The dipole moment μ_z of chloroethane from energy bounds alone

Chloroethane, C₂H₅Cl, has the SMILES CCCl, whose order numbers its heavy atoms. The conformer taken has these (x, y, z) in Å and their images under x → −x: C1 (0, 0.47, 0.65), C2 (0, −0.55, −0.48), Cl3 (0, 0.28, −2.07), H on C1 (0, −0.05, 1.61), H on C1 (0.89, 1.11, 0.60), H on C2 (0.89, −1.18, −0.45). Ĥ is the Coulomb Hamiltonian of 8 electrons (26 more are frozen) in 8 orbitals: 3a″² 12a′² 4a″² 13a′² of Hartree–Fock (RHF) in cc-pVDZ, and the span of their 4 most occupied MP2 natural virtuals. Its rounded integrals define a finite-basis problem, not the continuum one. Energies are in mEh, with totals counted from E(RHF) = −538.159 Eh. The Fock levels are 3a″ −527 (48% on H), 12a′ −505 (42% on Cl3), 4a″ −428, 13a′ −428, 14a′ 403, 5a″ 828, 15a′ 985 and 6a″ 992. Percentages are uncertified weights of orbitals on atoms (all H together) and, below, of vectors in excitations i → a of the RHF determinant (only the largest are listed).

ψ is the lowest of 900 ¹A′ states (in Cs), and A is the dipole moment μ_z, Σqz over all charges q, about the centre of nuclear charge (in D). Operators are projected on these states. Enclose ⟨A⟩ in ψ from the concavity of the lowest energy of Ĥ + λA, using a sharp floor under the second level and these trial states, found anew at each λ in fixed orbitals: configuration interaction truncated by excitation rank. Bounds are rounded outwards. Widths are taken from the printed bounds; other table entries, intermediate steps and diagnostics use unrounded values.

As exceptions, the worked example's bounds on ⟨A⟩, its δ, each λ* and ratios quoted in the text come from the printed numbers. The Ritz bound U is rounded up, and Temple's L down.

Shell by shell, RHF gives −0.471 (frozen electrons) − 2×5.435 (3a″) − 2×1.293 (12a′) + 2×4.211 (4a″) + 2×3.821 (13a′) ≈ 2.1. A's spectrum lies between A₋ = −6 and A₊ = 45. With ψ as a trial state, the lowest ¹A′ level of Ĥ + λ(A − 2.1) obeys E₀(λ) ≤ E₀(0) + λ(⟨A⟩ − 2.1). So ⟨A⟩ is enclosed by a Ritz bound U ≥ E₀(0) and Temple's L = E − σ²/(β − E) ≤ E₀(±λ), where E and σ are a trial state's mean energy and spread. β is the second level (at λ = 0, 98% 13a′ → 14a′) rounded down, and is proved by an untimed Cholesky factorization after lifting the lowest state. λ is in mEh per D.

CISDT (289 functions) has U = −44.46. At λ = 10, L = −45.443 − 42.799²/(439 + 45.443) ≈ −49.23, so ⟨A⟩ ≥ 2.1 + (−49.23 + 44.46)/10 ≈ 1.6. At λ = −10, L = −48.974 − 46.720²/(441 + 48.974) ≈ −53.43, so ⟨A⟩ ≤ 2.1 + (−44.46 + 53.43)/10 ≈ 3.0.
λ | E | σ | β | L | ⟨A⟩
−50 | −135.79 | 41.1 | 366 | −139.17 | ≤ 4.0
−20 | −59.63 | 47.0 | 434 | −64.10 | ≤ 3.1
−10 | −48.97 | 46.7 | 441 | −53.43 | ≤ 3.0
−5 | −45.99 | 46.1 | 442 | −50.36 | ≤ 3.3
−2 | −44.91 | 45.6 | 442 | −49.19 | ≤ 4.5
0 | −44.47 | 45.2 | 442 | −48.67 | –
2 | −44.24 | 44.8 | 442 | −48.37 | ≥ 0.1
5 | −44.31 | 44.1 | 441 | −48.32 | ≥ 1.3
10 | −45.44 | 42.8 | 439 | −49.23 | ≥ 1.6
20 | −51.33 | 39.8 | 433 | −54.61 | ≥ 1.5
50 | −93.80 | 31.9 | 395 | −95.88 | ≥ 1.0

Summed over excited states, the uncertified curvature −E₀″(0) is χ = 2×3.10²/678 (92% 12a′ → 14a′) + 2×3.13²/975 (88% 4a″ → 5a″) + 2×1.13²/1178 (40% 12a′ → 15a′) + 2×1.05²/1186 (57% 12a′ → 15a′) + … ≈ 0.0546. If the uncertainty δ = U − L(0) = 4.21 and χ stayed constant, ±λ would give a width of 2δ/λ + χλ, which is least, 1.4, at λ* = √(8.42/0.0546) ≈ 12. Of the actual 1.4, rounding aside, about 53% comes from the errors of L, 40% from curvature and the rest from the error of U.

For each trial space, trying round λ in a range set by λ*, the excitation gap and A's spread, and with the width in units of 0.137, the distance from RHF's 2.135 to the uncertified true 2.272:
trial | dimension | ms each | δ | λ* | best λ tried | lower | upper | width
RHF | 1 | <0.1 | 220 | 90 | ±50 | A₋ | 12 | 130
CISD | 81 | 0.5 | 4.6 | 13 | ±10 | 1.4 | 3.1 | 12
CISDT | 289 | 4 | 4.2 | 12 | ±10 | 1.6 | 3.0 | 10
CISDTQ | 611 | 24 | 0.026 | 0.98 | ±1 | 2.21 | 2.33 | 0.88
CISDTQ5 | 819 | 59 | 0.012 | 0.66 | ±0.5 | 2.233 | 2.310 | 0.56

From CISDT to CISDTQ5, δ shrinks 350-fold and the width 18-fold. The RHF value, 2.1347, is first excluded by CISDTQ, and CISDTQ5 proves that correlation in this space raises ⟨A⟩ by 0.098 to 0.176 D. ⟨A⟩ is positive, as CISD is the first to prove. Of the uncertified shift, 0.137, changes of occupation (chiefly 4a″ −0.019, 13a′ −0.013, 14a′ +0.014, 15a′ +0.011 and 6a″ +0.011) supply 0.092. The other 0.045 is off-diagonal, A_pq times the density matrix, with its largest terms from 12a′–14a′ (2×2.92×0.0129 ≈ 0.075) and 3a″–4a″ (2×2.30×(−0.00473) ≈ −0.022).